Weighted Anderson clusters for a spin-(3/2, ½, 3/2, ½) Heisenberg strip with four sites and one square per cell

Each cell n ∈ ℤ has spins aₙ, bₙ, cₙ and dₙ of lengths 3/2, ½, 3/2 and ½ (ħ = 1), and

H = Σₙ [aₙ·bₙ + cₙ·dₙ + aₙ·cₙ + 0.75 (bₙ·dₙ + cₙ·aₙ₊₁)].

Bound the ground-state energy per cell, e, by sharing each coupling among its copies in a finite cluster, equally and then optimally.

Gaps and percentage ranges come from the printed, rounded bounds, and the ranges are rounded outwards (lower ends down, upper ends up).

If the translates of K add up to H, then e is at least K's lowest level. All bounds are verified and rounded outwards. On the consecutive sites a₁, b₁, c₁, d₁, a₂ (written a₁…a₂), equal shares give

K = a₁·b₁ + c₁·d₁ + a₁·c₁ + (3/4) (b₁·d₁ + c₁·a₂).

The lowest sectors of K begin at −5.995 for total spin ½ (8 multiplets), −7.3661 for 3/2 (13), −5.614 for 5/2 (12) and −2.832 for 7/2 (8). So e ≥ −7.367.

On c₁…a₃, equal shares give

K = a₂·b₂ + (1/2) (c₁·d₁ + c₂·d₂) + a₂·c₂ + (3/4) b₂·d₂ + (3/8) (c₁·a₂ + c₂·a₃).

The lowest sectors of K begin at −7.3611 for total spin ½ (46 multiplets), −7.104 for 3/2 (74), −6.565 for 5/2 (78) and −5.561 for 7/2 (62). So e ≥ −7.362.

The lowest multiplet has ⟨c₁·d₁⟩ = −1.23 and ⟨c₂·d₂⟩ = −0.94; ⟨c₁·a₂⟩ = −2.51 and ⟨c₂·a₃⟩ = −2.69. To first order, moving part of a positive coupling to a copy with a higher mean raises the level. Optimizing and rounding gives

K = a₂·b₂ + 0.1 c₁·d₁ + 0.9 c₂·d₂ + a₂·c₂ + 0.75 b₂·d₂ + 0.4 c₁·a₂ + 0.35 c₂·a₃.

The lowest sectors of K begin at −7.287 for total spin ½, −7.104 for 3/2, −6.770 for 5/2 and −6.160 for 7/2. So e ≥ −7.287.

Matrix-product states of bond dimension χ give e ≤ −6.644 (χ = 2), −6.884 (χ = 4), −6.978 (χ = 8), −6.999 (χ = 16), −7.007 (χ = 32) and −7.008 (χ = 48). For 8 of the 15 clusters tried, picked by their results, the table has the lower bound with equal shares, that level's total spin, and the bound with optimized shares. A gap is the distance to −7.008 as a fraction of |e| ≈ 7.008.

cluster | spins | states | equal shares | total spin | gap | optimized | gap | time
a₁…a₂ | 5 | 256 | −7.367 | 3/2 | 5.1% | −7.367 | 5.1% | 0.02 s
a₁…b₂ | 6 | 512 | −7.387 | 1 | 5.4% | −7.362 | 5.1% | 0.04 s
b₁…d₂ | 7 | 1024 | −7.334 | 3/2 | 4.7% | −7.333 | 4.6% | 0.05 s
d₁…b₃ | 7 | 1024 | −7.387 | degenerate | 5.4% | −7.362 | 5.1% | 0.05 s
a₁…c₂ | 7 | 2048 | −7.301 | ½ | 4.2% | −7.288 | 4.0% | 0.1 s
c₁…a₃ | 7 | 2048 | −7.362 | ½ | 5.1% | −7.287 | 4.0% | 0.1 s
a₁…d₂ | 8 | 4096 | −7.347 | 0 | 4.8% | −7.277 | 3.8% | 0.2 s
a₁…a₃ | 9 | 16384 | −7.215 | 3/2 | 3.0% | −7.137 | 1.8% | 0.7 s

So −7.137 ≤ e ≤ −7.008. The lower bound comes from the row a₁…a₃, whose shares are listed below. On c₁…a₃ optimizing gains 0.075. With the rest kept equal, reweighting cₙ·dₙ alone recovers 99% of the unrounded gain; cₙ·aₙ₊₁ alone, 18% (separate gains need not add up).

On a₁…a₃, the rounded shares below, listed from left to right, prove e ≥ −7.137. At the optimum, some state of the lowest level gives all copies of a term one mean. The means are uncertified.

term | copies' means at equal shares | new shares | common mean at the optimum | trial state
aₙ·bₙ | −1.13, −1.06 | 0.12, 0.88 | −1.068 | −1.058
cₙ·dₙ | −1.04, −1.01 | 0.5, 0.5 | −1.046 | −1.058
aₙ·cₙ | −3.03, −2.74 | 0.33, 0.67 | −2.866 | −2.812
bₙ·dₙ | −0.34, −0.35 | 0.21, 0.54 | −0.350 | −0.353
cₙ·aₙ₊₁ | −2.35, −2.85 | 0.53, 0.22 | −2.527 | −2.421

The classical energy is −5.625, so fluctuations deepen it by 24.5 to 26.9%. Linear spin-wave theory gives −6.9107, above [−7.137, −7.008].

With coupling J on bₙ·dₙ and cₙ·aₙ₊₁, the cluster c₁…a₃ has these rounded best shares. The upper bounds use χ ≤ 16.

J | equal-share bound | shares of cₙ·dₙ | cₙ·aₙ₊₁ | e ≥ | e ≤
0.375 | −6.326 | 0.1, 0.9 | 0.2, 0.175 | −6.266 | −6.094
1.125 | −8.547 | 0.2, 0.8 | 0.6, 0.525 | −8.470 | −8.109
1.5 | −9.826 | 0.2, 0.8 | 0.9, 0.6 | −9.743 | −9.331
2.25 | −12.570 | 0.25, 0.75 | 1.25, 1 | −12.493 | −12.009